Error bounds on the dipole moment μ_z of ScCl

ScCl has a bond of 2.23 Å, with z pointing from Sc to Cl. Ĥ is the Coulomb Hamiltonian of 8 electrons (30 more are frozen) in 9 orbitals: 10σ² 4π⁴ 11σ² of Hartree–Fock (RHF) in def2-TZVP, and the 5 virtual combinations closest to the MINAO space. Its rounded integrals define a finite-basis problem, not the continuum one. Energies are in mEh, with totals counted from E(RHF) = −1219.306 Eh. The Fock levels are 10σ −493 (91% on Cl), 4π −457 (95% on Cl), 11σ −245 (99% on Sc), 1δ 84 (100% on Sc), 5π 109 (95% on Sc) and 12σ 121 (86% on Sc). Percentages are uncertified weights of orbitals on atoms and, below, of vectors in excitations i → a of the RHF determinant (only the largest are listed).

ψ is the lowest of 1380 ¹A₁ states (in C₂v), and A is the dipole moment μ_z, Σqz over all charges q, about the centre of nuclear charge (in D). Operators are projected on these states. Enclose ⟨A⟩ in ψ from the means E, a and standard deviations σ, Δ of Ĥ, A in trial states φ: Ritz vectors in the Hartree–Fock determinant's Krylov spaces. A sharp floor under the second level may be used. Bounds are rounded outwards. Widths are taken from the printed bounds; other table entries, intermediate steps and diagnostics use unrounded values.

As an exception, ratios quoted in the text come from the printed numbers. Bounds on sin θ are rounded up, and the worst-case cos θ down.

The one-electron matrix of A has the rounded eigenvalues −6.01, −5.62 (×2), 4.78, 4.79 (×2), 4.9 (×2), 7.48, and the frozen electrons add 16.05. Filling the unrounded ones from either end with 4 pairs gives A₋ = −8.9 ≤ A ≤ A₊ = 60.2. Shell by shell, RHF gives 16.046 (frozen electrons) − 2×5.301 (10σ) − 4×5.332 (4π) + 2×6.421 (11σ) ≈ −3.04. The determinant's Δ² = 2×2.81² (10σ → 12σ) + 4×1.71² (4π → 5π) + 2×1.34² (11σ → 12σ) ≈ 5.57², and its σ² = 102² is 34% 10σ 4π → 5π 12σ, 18% 4π² → 5π² and 12% 10σ² → 12σ². The second ¹A₁ level (90% 11σ → 1δ), rounded down, is β = 10. A verified Cholesky factorization of Ĥ − β plus a rank-one term proves that only ψ lies below it (this step needs the whole matrix, and is not timed below).

Write ψ = φ cos θ + χ sin θ, with χ ⊥ φ. Any admixture of levels above β adds to the spread of φ's energy, so (Temple, Eckart) tan θ ≤ σ/(β − E), which for Krylov 6 is 27.96/(10 + 16.4): at worst, sin θ = 0.727 and cos θ = 0.6866. If B ⪰ 0 has mean b in φ, Cauchy–Schwarz gives ⟨B⟩ ≥ ⟨ψ|B|φ⟩²/b ≥ (b cos θ − Δ sin θ)²/b for a positive bracket (Weinhold). Here a = −2.47 and Δ = 5.784. For B = A + 8.9 the bracket is 6.43×0.6866 − 5.784×0.727 = 0.21, which adds next to nothing to A₋. For B = 60.2 − A the bracket is 62.67×0.6866 − 5.784×0.727 = 38.82, so ⟨A⟩ ≤ 60.2 − 38.82²/62.67 ≈ 36.2.

The same steps for each trial state, with the milliseconds taken to find it, give:
φ | dimension | ms | E | σ | a | Δ | sin θ ≤ | lower | upper
RHF | 1 | <0.1 | 0.0 | 102 | −3.04 | 5.57 | 0.996 | A₋ | A₊
Krylov 2 | 2 | 2 | −10.4 | 70.6 | −2.90 | 5.45 | 0.961 | A₋ | 57.9
Krylov 4 | 4 | 3 | −15.0 | 49.7 | −2.61 | 5.62 | 0.894 | A₋ | 51.7
Krylov 6 | 6 | 4 | −16.4 | 28.0 | −2.47 | 5.78 | 0.727 | A₋ | 36.2
Krylov 8 | 8 | 5 | −16.7 | 16.6 | −2.48 | 5.81 | 0.528 | −8.1 | 20.0
Krylov 12 | 12 | 8 | −17.0 | 8.55 | −2.63 | 5.75 | 0.302 | −6.1 | 6.4
Krylov 16 | 16 | 10 | −17.1 | 3.69 | −2.69 | 5.74 | 0.136 | −4.3 | 0.0
Krylov 24 | 24 | 16 | −17.1 | 0.675 | −2.70 | 5.74 | 0.0250 | −3.00 | −2.37

The RHF value, −3.043, is first excluded by Krylov 24, and that proves that correlation in this space raises ⟨A⟩ by 0.04 to 0.68 D. ⟨A⟩ is negative, as Krylov 24 is the first to prove, so that the Cl end is the negative one. The width at Krylov 24 is 189% of 0.333, the distance from RHF's −3.043 to the uncertified true −2.710.

Diagonalization (uncertified) gives E₀ = −17.06 and ⟨A⟩ = −2.710, and locates the slack. For some of the trial states, the table compares the bound on sin θ that an exact E₀ would allow with the true value, and then shows what the error χ is made of and how much it changes ⟨A⟩:
φ | E − E₀ | Eckart's √((E − E₀)/(β − E₀)) | true sin θ | χ | unsigned cosine of χ and (A − a)φ | linear term, sin 2θ ⟨χ, Aφ⟩ | ⟨A⟩ − a
Krylov 6 | 0.65 | 0.16 | 0.058 | 63% doubles | 0.35 | −0.23 | −0.24
Krylov 8 | 0.33 | 0.11 | 0.045 | 56% doubles | 0.44 | −0.23 | −0.23
Krylov 12 | 0.060 | 0.047 | 0.016 | 69% singles | 0.45 | −0.085 | −0.085
Krylov 16 | 0.0092 | 0.019 | 0.0063 | 78% singles | 0.28 | −0.020 | −0.020
Krylov 24 | 0.00036 | 0.0037 | 0.0012 | 57% singles | 0.46 | −0.0064 | −0.0064

At Krylov 8, the bound on sin θ is 12 times the truth: it allows for an error only 27.1 above E₀, while the root-mean-square excitation is 373.

With Krylov 24's sin θ ≤ 0.0250, other observables are bounded too:
observable | range | RHF | a | Δ | lower | upper
occupation of 1δ, the number of electrons in that shell | [0, 4] | 0 | 0.037 | 0.270 | 0.024 | 0.054
quadrupole moment Θ_zz, ½Σq(3z² − r²) over all charges q, about the centre of nuclear charge (in ea₀²) | [−19, 19.2] | 0.97 | 1.35 | 4.77 | 1.10 | 1.61

Varying Sc–Cl, with new orbitals, Krylov 24 gives:
Sc–Cl | β − E | σ | sin θ ≤ | range | a | Δ | lower | upper
2.00 Å | 43 | 0.315 | 0.00727 | [−8.2, 55.2] | −1.38 | 5.99 | −1.47 | −1.28
2.23 Å | 27 | 0.675 | 0.0250 | [−8.9, 60.2] | −2.70 | 5.74 | −3.00 | −2.37
2.50 Å | 16 | 1.26 | 0.0803 | [−10.2, 65.9] | −4.6 | 5.48 | −5.5 | −3.2
2.70 Å | 10 | 1.62 | 0.154 | [−11.3, 70.1] | −6.1 | 5.31 | −7.7 | −2.6

So ⟨A⟩ falls at each step up to 2.50 Å.